One electron on the bare nuclei of cyclopentadiene

The 11 nuclei of C₅H₆ are fixed by this idealized Z-matrix, in bohr and degrees:
C1
C2 C1 2.53
C3 C2 2.84 C1 109.8
C4 C3 2.84 C2 101.8 C1 0
C5 C4 2.53 C3 109.8 C2 0
H6 C1 2.04 C2 126.4 C3 180
H7 C2 2.04 C1 125.7 C5 180
H8 C3 2.07 C2 111.2 C1 119
H9 C3 2.07 C2 111.2 C1 −119
H10 C4 2.04 C3 124.6 C2 180
H11 C5 2.04 C1 124.3 C2 180
One nonrelativistic electron in ℝ³ has H = −½Δ − Σ Zᵢ/rᵢ in atomic units. We enclose the deepest levels of this ion, C₅H₆³⁵⁺.

Bounds are rounded outwards (lower ones down, upper ones up). Percentages come from the printed numbers.

Near a nucleus Z, the other 10 attract by Φ + U₁ + U₂ + …, where the multipole Uₗ has the angular mean square (Mₗrˡ)²/(2l+1), so M₁ is the field. Its 1s level should be near e = −Z²/2 − Φ. Distances are shown rounded, but all sums use them unrounded.
C1: Φ = 6/2.53 + 6/4.40 + 6/4.30 + 6/2.74 + 1/2.04 + 1/4.07 + 2×1/5.80 + 1/6.27 + 1/4.23 ≈ 8.802, so e ≈ −26.802. The fields, 0.94 from C2, 0.80 from C5, 0.33 from C4, 0.31 from C3 and 6 more, combine to M₁ = 1.47; M₂ = 0.487 and M₃ = 0.239.
C2: Φ = 6/2.53 + 6/2.84 + 6/4.41 + 6/4.30 + 1/4.09 + 1/2.04 + 2×1/4.07 + 1/6.39 + 1/6.24 ≈ 8.785, so e ≈ −26.785. The fields, 0.94 from C1, 0.74 from C3, 0.33 from C5, 0.31 from C4 and 6 more, combine to M₁ = 1.44; M₂ = 0.475 and M₃ = 0.229.
C3: Φ = 2×6/4.40 + 2×6/2.84 + 2×1/6.38 + 1/4.33 + 2×1/2.07 + 1/4.34 ≈ 8.695, so e ≈ −26.695. The fields, 0.74 from C2, 0.74 from C4, 0.31 from C1, 0.31 from C5 and 6 more, combine to M₁ = 1.33; M₂ = 0.243 and M₃ = 0.226.
C4: Φ = 6/4.30 + 6/4.41 + 6/2.84 + 6/2.53 + 1/6.24 + 1/6.39 + 2×1/4.08 + 1/2.04 + 1/4.09 ≈ 8.783, so e ≈ −26.783. The fields, 0.94 from C5, 0.74 from C3, 0.33 from C1, 0.31 from C2 and 6 more, combine to M₁ = 1.44; M₂ = 0.475 and M₃ = 0.229.
C5: Φ = 6/2.74 + 6/4.30 + 6/4.40 + 6/2.53 + 1/4.23 + 1/6.27 + 2×1/5.80 + 1/4.07 + 1/2.04 ≈ 8.802, so e ≈ −26.802. The fields, 0.94 from C4, 0.80 from C1, 0.33 from C2, 0.31 from C3 and 6 more, combine to M₁ = 1.47; M₂ = 0.487 and M₃ = 0.239.

Cutting space into disjoint balls and their exterior, with Neumann conditions, lowers every level. For a nucleus alone in a ball of radius d, the slopes of hydrogen's regular s and p solutions at Zd give floors, in units of Z²: C (d = 0.9) has its first two levels above −0.504×36 and −0.183×36; H (d = 0.6) has no level under −2.557. In C1's ball the others attract by at most Σ Z/(distance − 0.9) ≈ 6/1.63 + 6/3.50 + 6/3.40 + 6/1.84 + 1/1.14 + 1/3.17 + 2×1/4.90 + 1/5.37 + 1/3.33, which rounds up to 12.6. The exterior's potential is harmonic, so it is lowest on some ball's surface. For each ball, here are that attraction, the floors under its first two levels, and the floor under the potential on its surface.
ball | others | first | second | surface
C1, C5 | 12.6 | −30.8 | −19.2 | −19.3
C2, C4 | 12.5 | −30.7 | −19.1 | −19.2
C3 | 12.3 | −30.5 | −18.9 | −19.0
H8 (the worst H) | 11.0 | −13.6 | – | −12.7
So at most 5 levels lie under ρ = −19.3, set by C1's surface, and the ground energy is at least −30.8, against −648 for the united atom.

With that count, Temple's lower bound lies about σ²/(−19.3 − e) under the energy of a trial function with variance σ². A plain 1s has σ² ≈ M₁²/Z² + 9M₂²/2Z⁴ + 45M₃²/Z⁶. The factor 1 + Σ Uₗ(1/(lZ²) + r/((l+1)Z)), over l ≤ L, cancels those multipoles and gains about 9M₁²/4Z⁴ + 15M₂²/2Z⁶ + 525M₃²/8Z⁸.
C1: σ² ≈ 1.47²/36 + 0.487²/288 + 0.239²/1037 ≈ 0.061, and with every remainder bounded it is at most 0.062, costing 0.062/7.50 = 0.0083. Polarizing gains 0.0038 + 3.8×10⁻⁵ + 2.2×10⁻⁶, and leaves σ² ≤ 0.0013, 0.00020, 0.00014 for L = 1, 2, 3.
C2: σ² ≈ 1.44²/36 + 0.475²/288 + 0.229²/1037 ≈ 0.058, and with every remainder bounded it is at most 0.059, costing 0.059/7.49 = 0.0079. Polarizing gains 0.0036 + 3.6×10⁻⁵ + 2.0×10⁻⁶, and leaves σ² ≤ 0.0012, 0.00019, 0.00012 for L = 1, 2, 3.
C3: σ² ≈ 1.33²/36 + 0.243²/288 + 0.226²/1037 ≈ 0.049, and with every remainder bounded it is at most 0.050, costing 0.050/7.40 = 0.0068. Polarizing gains 0.0031 + 9.5×10⁻⁶ + 2.0×10⁻⁶, and leaves σ² ≤ 0.00048, 0.00016, 9.1×10⁻⁵ for L = 1, 2, 3.
C4: σ² ≈ 1.44²/36 + 0.475²/288 + 0.229²/1037 ≈ 0.058, and with every remainder bounded it is at most 0.059, costing 0.059/7.48 = 0.0079. Polarizing gains 0.0036 + 3.6×10⁻⁵ + 2.0×10⁻⁶, and leaves σ² ≤ 0.0012, 0.00019, 0.00012 for L = 1, 2, 3.
C5: σ² ≈ 1.47²/36 + 0.487²/288 + 0.239²/1037 ≈ 0.061, and with every remainder bounded it is at most 0.062, costing 0.062/7.50 = 0.0083. Polarizing gains 0.0038 + 3.8×10⁻⁵ + 2.2×10⁻⁶, and leaves σ² ≤ 0.0013, 0.00020, 0.00014 for L = 1, 2, 3.

Lehmann's method treats the 5 functions together: if (H−λ)(H−ρ) is negative on the span of m of them, m levels lie between λ and ρ. Terms between sites are bounded by Cauchy–Schwarz. This and Ritz's upper bounds take 0.6 s of interval arithmetic. The table has each level's enclosure without polarization, its widths before rounding as L grows, and the best enclosure.
level | near | L=0 | widths at L=1, 2, 3 | best | width/Φ
1 | C1/C5 | [−26.8113, −26.8022] | 0.0009, 0.0008, 0.0008 | [−26.8069, −26.8060] | 0.01%
2 | C1/C5 | [−26.8104, −26.8014] | 0.0009, 0.0008, 0.0008 | [−26.8060, −26.8052] | 0.009%
3 | C2 | [−26.7925, −26.7844] | 0.0002, 0.0001, 0.0001 | [−26.78823, −26.78812] | 0.001%
4 | C4 | [−26.7913, −26.7833] | 0.0002, 0.0001, 9×10⁻⁵ | [−26.78706, −26.78696] | 0.001%
5 | C3 | [−26.7021, −26.6952] | 7×10⁻⁵, 2×10⁻⁵, 2×10⁻⁵ | [−26.69842, −26.69840] | 0.0002%

C1 and C5, 2.74 apart, have an element of H − e of at most 0.0009 between their functions, which limits the widths more than σ² does. Levels 1 and 2 aren't resolved, and differ by at most 0.0017. Only the rounding of the Z-matrix makes Φ differ within {C1, C5} and {C2, C4}, which symmetry would make equivalent. The C levels spread over at least 0.107, from C1/C5 up to C3. To more digits C4's e is in [−26.7834053, −26.7834052], so level 4 lies between 0.00355 and 0.00366 below it. The balls' −30.8 was 15% too low.